Sharing the kinetic energy among the terms of the potential 0.5r^(3/2) + 0.5r³ + 0.5r⁴ + r⁶

In the continuum in three dimensions, H = −∇² + V(r) (ħ = 1, mass ½), with V(r) = 0.5r^(3/2) + 0.5r³ + 0.5r⁴ + r⁶. Bound the lowest level E for ℓ = 0, ℓ = 1 and ℓ = 3 by splitting H into four one-term problems. Errors, in brackets, are relative to the kinetic energy.

Bounds are rounded outwards (lower ones down, upper ones up), and the scaled levels ε are rounded down. Errors come from the printed numbers.

Give each term a share x of T = −∇². The lowest level of a sum is at least the sum of the lowest levels, which by scaling are 0.5^(4/7) x^(3/7) ε for 0.5r^(3/2), 0.5^(2/5) x^(3/5) ε for 0.5r³, 0.5^(1/3) x^(2/3) ε for 0.5r⁴ and x^(3/4) ε for r⁶. Each ε is the level for coefficients of unit size. It depends on λ, where the centrifugal term is (λ² − ¼)/r². Validated node counts bound ε from below. The best shares make ⟨T⟩ equal in the pieces' own ground states. Next, λ²/r² can have its own shares y, so that a piece's kinetic part is proportional to x(−d²/dr² − 1/(4r²)) + yλ²/r², and its own λ is λ√(y/x). The best y make the pieces agree on ⟨1/r²⟩ too. Moments are uncertified, as is a piece's slack, which is its energy in the true state minus its lowest level. Errors are measured from the middle of the true level's interval.

For ℓ = 0, λ = 0.5, and the true level has 5.3648 < E < 5.3649, ⟨T⟩ ≈ 3.64 and ⟨1/r²⟩ ≈ 4.30. With ε = 2.70809, 3.45056, 3.79967 and 4.33859, equal shares give 1.006 + 1.138 + 1.197 + 1.534, or E ≥ 4.87 (14%), and ⟨T⟩ ≈ 1.72, 2.73, 3.19 and 4.60. Shares 0.0678, 0.122, 0.169 and 0.6412 give 0.5751 + 0.7401 + 0.9219 + 3.1088, or E ≥ 5.345 (0.55%), with ⟨T⟩ ≈ 3.64, 3.64, 3.64 and 3.64, and ⟨1/r²⟩ ≈ 5.02, 4.59, 4.39 and 4.13. With both kinds of share:
term | x | y | own λ | ε | level | ⟨1/r²⟩ | share of slack
0.5r^(3/2) | 0.058 | 0.0925 | 0.63143 | 2.91768 | 0.5795 | 4.30 | 46%
0.5r³ | 0.12 | 0.14 | 0.54006 | 3.55528 | 0.7550 | 4.29 | 23%
0.5r⁴ | 0.17 | 0.177 | 0.51019 | 3.83085 | 0.9331 | 4.30 | 8%
r⁶ | 0.652 | 0.5905 | 0.47583 | 4.24949 | 3.0833 | 4.30 | 23%
This sums to E ≥ 5.350 (0.41%), so y removes 25% of the error. The radial function exp(−½(r/b)²) has ⟨H⟩ ≈ 1.5/b² + 0.639229b^(3/2) + 1.12838b³ + 1.875b⁴ + 13.125b⁶. At b = 0.632 that is 3.755 + 0.321 + 0.285 + 0.299 + 0.836, so E ≤ 5.50 (3.7%). The radial function exp(−½(r/b)^2.5) has ⟨H⟩ ≈ 2.11387/b² + 0.507196b^(3/2) + 0.676438b³ + 0.912954b⁴ + 4.0483b⁶. At b = 0.76 that is 3.6597 + 0.3360 + 0.2969 + 0.3046 + 0.7801, so E ≤ 5.378 (0.36%).

For ℓ = 1, λ = 1.5, and the true level has 10.0660 < E < 10.0661, ⟨T⟩ ≈ 6.97 and ⟨1/r²⟩ ≈ 1.69. With ε = 4.25082, 6.19185, 7.10844 and 8.46549, equal shares give 1.579 + 2.043 + 2.239 + 2.993, or E ≥ 8.85 (17%), and ⟨T⟩ ≈ 2.71, 4.90, 5.97 and 8.98. Shares 0.0478, 0.104, 0.158 and 0.6902 give 0.7771 + 1.2068 + 1.6489 + 6.4104, or E ≥ 10.043 (0.33%), with ⟨T⟩ ≈ 6.97, 6.96, 6.96 and 6.97, and ⟨1/r²⟩ ≈ 1.90, 1.79, 1.73 and 1.66. With both kinds of share:
term | x | y | own λ | ε | level | ⟨1/r²⟩
0.5r^(3/2) | 0.034 | 0.06 | 1.9926 | 4.97603 | 0.7861 | 1.69
0.5r³ | 0.091 | 0.116 | 1.6936 | 6.74928 | 1.2141 | 1.69
0.5r⁴ | 0.15 | 0.165 | 1.5732 | 7.36858 | 1.6511 | 1.69
r⁶ | 0.725 | 0.659 | 1.4301 | 8.15077 | 6.4040 | 1.70
This sums to E ≥ 10.055 (0.16%), so y removes 52% of the error. The radial function r exp(−½(r/b)^2.6) has ⟨H⟩ ≈ 4.03501/b² + 0.685311b^(3/2) + 1.10818b³ + 1.64251b⁴ + 8.32792b⁶. At b = 0.76 that is 6.9858 + 0.4541 + 0.4865 + 0.5480 + 1.6048, so E ≤ 10.080 (0.20%).

For ℓ = 3, λ = 3.5, and the true level has 21.56086 < E < 21.56087, ⟨T⟩ ≈ 15.2 and ⟨1/r²⟩ ≈ 0.909. With ε = 7.10007, 12.2734, 14.9234 and 18.9027, equal shares give 2.64 + 4.05 + 4.70 + 6.68, or E ≥ 18.0 (23%), and ⟨T⟩ ≈ 4.52, 9.72, 12.5 and 20.0. Shares 0.0298, 0.0812, 0.139 and 0.75 give 1.0601 + 2.0620 + 3.1783 + 15.2342, or E ≥ 21.534 (0.18%), with ⟨T⟩ ≈ 15.2, 15.2, 15.2 and 15.2, and ⟨1/r²⟩ ≈ 0.981, 0.945, 0.927 and 0.899. With both kinds of share:
term | x | y | own λ | ε | level | ⟨1/r²⟩
0.5r^(3/2) | 0.018 | 0.0346 | 4.8525 | 8.91811 | 1.07279 | 0.909
0.5r³ | 0.065 | 0.0879 | 4.0701 | 14.1179 | 2.07542 | 0.909
0.5r⁴ | 0.12 | 0.144 | 3.8341 | 16.3548 | 3.15808 | 0.909
r⁶ | 0.797 | 0.7335 | 3.3577 | 18.0756 | 15.24707 | 0.909
This sums to E ≥ 21.5533 (0.050%), so y removes 72% of the error. The radial function r³ exp(−½(r/b)^2.7) has ⟨H⟩ ≈ 8.68689/b² + 0.940848b^(3/2) + 1.93872b³ + 3.2807b⁴ + 20.6113b⁶. At b = 0.755 that is 15.2395 + 0.6172 + 0.8344 + 1.0660 + 3.8176, so E ≤ 21.575 (0.093%).